Boundary terms in a cluster bound for the extended Hubbard model on a chain with triangles, four-rings and four sites per cell at n = 1/2

Spin-½ electrons move on an infinite one-dimensional lattice with sites A, B, C and D in each cell. Each cell's bonds, with the far end's cell offset in brackets, are of five types:
  α: A–B
  β: A–C, B–D
  γ: A–D, B–C
  δ: A–D(1), C–B(1)
  ζ: B–A(1)
Coordination numbers are 5 for A and B, and 3 for C and D.

  H = Σ_bonds [−t T_ij + V n_i n_j] + Σ_sites U d_i,

with T_ij = Σ_σ (c†_iσ c_jσ + h.c.), n_i = n_i↑ + n_i↓ and d_i = n_i↑ n_i↓. Here t = 1, V = 1.5 and U = 12. There are n = 1/2 electrons per site, or 2 per cell, and e is the ground-state energy per site.

Take the cluster A0 B0 C0 A1 D1, with sites numbered 1 to 5 in that order. Sites are named by position, so B1 is site B of cell 1. Which equalities between the means of equivalent operators raise its lower bound on e most, starting from equal weights?

Bounds are rounded outwards (lower ones down, upper ones up). Gaps and percentages come from the printed numbers.

Averaging a ground state over the lattice's symmetries keeps its energy and gives equivalent terms equal means. The equivalent sites are A ~ B and C ~ D. So if a cluster operator h has the same total coefficient, for each type of term, as one cell of H − μ Σ n_i, then 4e − 2μ = ⟨h⟩, which is at least the lowest level λ of h over all sectors of particle number and Sᶻ. Each bound has its own best μ, and a cluster's means refer to a mixture of the lowest states of h with the right density. The cluster has the bonds α 12, β 13, γ 23 45, δ 15, ζ 24. Equal weights give
  h = −(T_12 + T_23 + T_24 + T_45) − 2(T_13 + T_15) + 8(d_1 + d_2 + d_4) + 12(d_3 + d_5) + 1.5(n_1 n_2 + n_2 n_3 + n_2 n_4 + n_4 n_5) + 3(n_1 n_3 + n_1 n_5) − μ[(2/3)(n_1 + n_2 + n_4) + (n_3 + n_5)],
and e ≥ −0.9841 at μ ≈ 2.24. The largest sector has 100 states. Some of the means that should agree are (uncertified)
  d_1 0.030, d_2 0.006, d_4 0.008;
  T_23 0.671, T_45 0.706;
  n_2 n_3 0.130, n_4 n_5 0.194;
  n_1 0.439, n_2 0.349, n_4 0.503;
  n_3 0.592, n_5 0.546.

Upper bounds come from trial states. Uncorrelated sites, filled at random so as to minimize just the on-site terms, have energy 0.75. A Hartree–Fock state (local spins up to 0.39, hardly any net spin) gives e ≤ −0.4656. Matrix-product states of bond dimension 16, 40 and 100 give e ≤ −0.5371, −0.5470 and −0.5488. A gap is the distance from a lower bound to −0.5488, relative to the energy 0.75 + 0.5488 = 1.2988 gained over the uncorrelated sites.

If operators F and G are equivalent in the lattice, a multiple of F − G may be added to h, and the best one forces ⟨F⟩ = ⟨G⟩. We write S_i for the spin at i, X_ij = Σ_σ (c†_iσ c_jσ + h.c.) n_i,−σ, Y_ij = Σ_σ (c†_iσ c_jσ + h.c.)(n_i,−σ − n_j,−σ)² and S_ij = ½ c†_i σ c_j + h.c. (σ being the Pauli matrices). For the five types of operator whose means disagree most, among simple ones on up to three orbitals, imposing just the most violated relation gives
  T_25 − T_34, with mean 0.418: e ≥ −0.9660;
  n_3 T_25 − n_5 T_34, with mean 0.293: e ≥ −0.9674;
  n_4 T_25 − n_2 T_34, with mean 0.276: e ≥ −0.9674;
  S_3·S_24 − S_5·S_24, with mean 0.184: e ≥ −0.9690;
  n_4 − n_2, with mean 0.154: e ≥ −0.9789.
Each step below makes such trials and keeps the best, reoptimizing all coefficients. An arrow is a translation, and ~ another symmetry.
step | F | G | their sites | ⟨F⟩, ⟨G⟩ before | both after | lower bound | its rise as a share of the starting gap
1 | T_25 | T_34 | B0 D1 ~ C0 A1 | 0.628, 0.210 | 0.438 | −0.9660 | 4.2%
2 | X_12 | X_21 | A0 B0 ~ B0 A0 | 0.117, 0.075 | 0.099 | −0.9630 | 0.7%
3 | Y_23 | Y_45 | B0 C0 ~ A1 D1 | 0.250, 0.167 | 0.211 | −0.9610 | 0.5%
4 | n_4 | n_1 | A1 → A0 | 0.443, 0.365 | 0.388 | −0.9571 | 0.9%
5 | Y_25 | Y_34 | B0 D1 ~ C0 A1 | 0.153, 0.109 | 0.130 | −0.9539 | 0.7%
6 | n_5 T_24 | n_3 T_24 | D1 B0 A1 ~ C0 B0 A1 | 0.318, 0.292 | 0.303 | −0.9530 | 0.2%
7 | S_4·S_35 | S_2·S_35 | A1 C0 D1 ~ B0 C0 D1 | −0.065, −0.085 | −0.075 | −0.9522 | 0.2%
8 | n_4 | n_2 | A1 ~ B0 | 0.400, 0.367 | 0.389 | −0.9512 | 0.2%
9 | X_35 | X_53 | C0 D1 ~ D1 C0 | 0.087, 0.071 | 0.079 | −0.9508 | 0.1%

At step 2 the largest mismatch, 0.043 between Y_23 and Y_45, would have gained 0.0005, against 0.0030 for the one kept. Steps 1, 2, 3, 5, 6, 7 and 9 bring in operators that h did not contain. Rounded to three decimals, the final certificate, at μ = 2.499, adds to h
  0.087(T_25 − T_34) + 1.28(X_12 − X_21) + 0.715(Y_23 − Y_45) + 0.545(n_4 − n_1) + 0.667(Y_25 − Y_34) + 0.439(n_5 T_24 − n_3 T_24) + 0.55(S_4·S_35 − S_2·S_35) + 0.235(n_4 − n_2) + 0.187(X_35 − X_53).
With 0, 1, 2, … electrons the lowest levels are about 0.00, −5.71, −8.801, −8.801, −7.17, −2.59, 7.44, 19.61, 34.60, 53.26, 76.01. The proved minimum gives e ≥ [−8.8010 + 2.499 × 2]/4 ≥ −0.9508.

Optimizing the weights of H's terms imposes 8 relations and gives −0.9638. Whole families, with P_ij = c†_i↑ c†_i↓ c_j↓ c_j↑ + h.c. and R_kij = c†_k↑ c†_k↓ (c_i↓ c_j↑ + c_j↓ c_i↑) + h.c., add to that:
family | more relations | lower bound | share of that gap closed
+ X_ij | 7 | −0.9504 | 3.2%
+ R_kij | 6 | −0.9522 | 2.8%
+ S_k·S_ij | 6 | −0.9522 | 2.8%
+ T_ij | 1 | −0.9527 | 2.7%
+ n_k T_ij | 6 | −0.9528 | 2.7%
+ S_i·S_j | 2 | −0.9546 | 2.2%
+ Y_ij | 2 | −0.9548 | 2.2%
+ n_k S_i·S_j | 6 | −0.9557 | 2.0%
+ P_ij | 2 | −0.9602 | 0.9%
+ d_k T_ij | 6 | −0.9609 | 0.7%
+ n_i d_j | 7 | −0.9617 | 0.5%
+ n_i n_j | 1 | −0.9631 | 0.2%
+ n_k n_i n_j | 2 | −0.9631 | 0.2%
+ the families on up to two orbitals together | 24 | −0.9497 | 3.4%
+ the families on up to three orbitals together | 62 | −0.9495 | 3.4%
The first eight families' largest mismatches at the optimized weights are X_25 0.086 against X_43 0.027; R_235 0.108 against R_435 0.044; S_3·S_24 −0.081 against S_5·S_24 −0.223; T_25 0.603 against T_34 0.275; n_3 T_25 0.299 against n_5 T_34 0.088; S_3·S_4 −0.007 against S_2·S_5 −0.123; Y_25 0.189 against Y_34 0.069; n_5 S_3·S_4 0.011 against n_3 S_2·S_5 −0.047.
The families d_i d_j and d_k S_i·S_j, with eight relations in all, gain next to nothing alone and have no row. The last row took 0.5 s from a warm start, and the nine chosen relations reach 96% of its gain over their starting point.

The gap 0.4007 of the best bound splits among the terms of H by the difference of their uncertified means:
term | coefficient per site | mean in the bound | in the best trial state | part of the gap
d_i on A and B | 6 | 0.0121 | 0.0066 | −0.0330
d_i on C and D | 6 | 0.0091 | 0.0052 | −0.0234
T_ij on α bonds | −0.25 | 0.6168 | 0.5233 | 0.0234
n_i n_j on α bonds | 0.375 | 0.1242 | 0.0716 | −0.0197
T_ij on β bonds | −0.5 | 0.7852 | 0.7012 | 0.0420
n_i n_j on β bonds | 0.75 | 0.1193 | 0.1230 | 0.0028
T_ij on γ bonds | −0.5 | 0.7743 | 0.6289 | 0.0727
n_i n_j on γ bonds | 0.75 | 0.1555 | 0.1389 | −0.0125
T_ij on δ bonds | −0.5 | 0.7267 | 0.3314 | 0.1977
n_i n_j on δ bonds | 0.75 | 0.1300 | 0.1680 | 0.0285
T_ij on ζ bonds | −0.25 | 0.6086 | 0.1428 | 0.1165
n_i n_j on ζ bonds | 0.375 | 0.0612 | 0.0759 | 0.0055
These approximate parts add up to 0.4005.

Result: −0.9495 ≤ e ≤ −0.5488, a gap of 31%. The lower bound comes from adding the families on up to three orbitals together, by a separate certificate that is not shown. The best mean-field energy found, −0.4656, is too high by 0.0832 to 0.4839.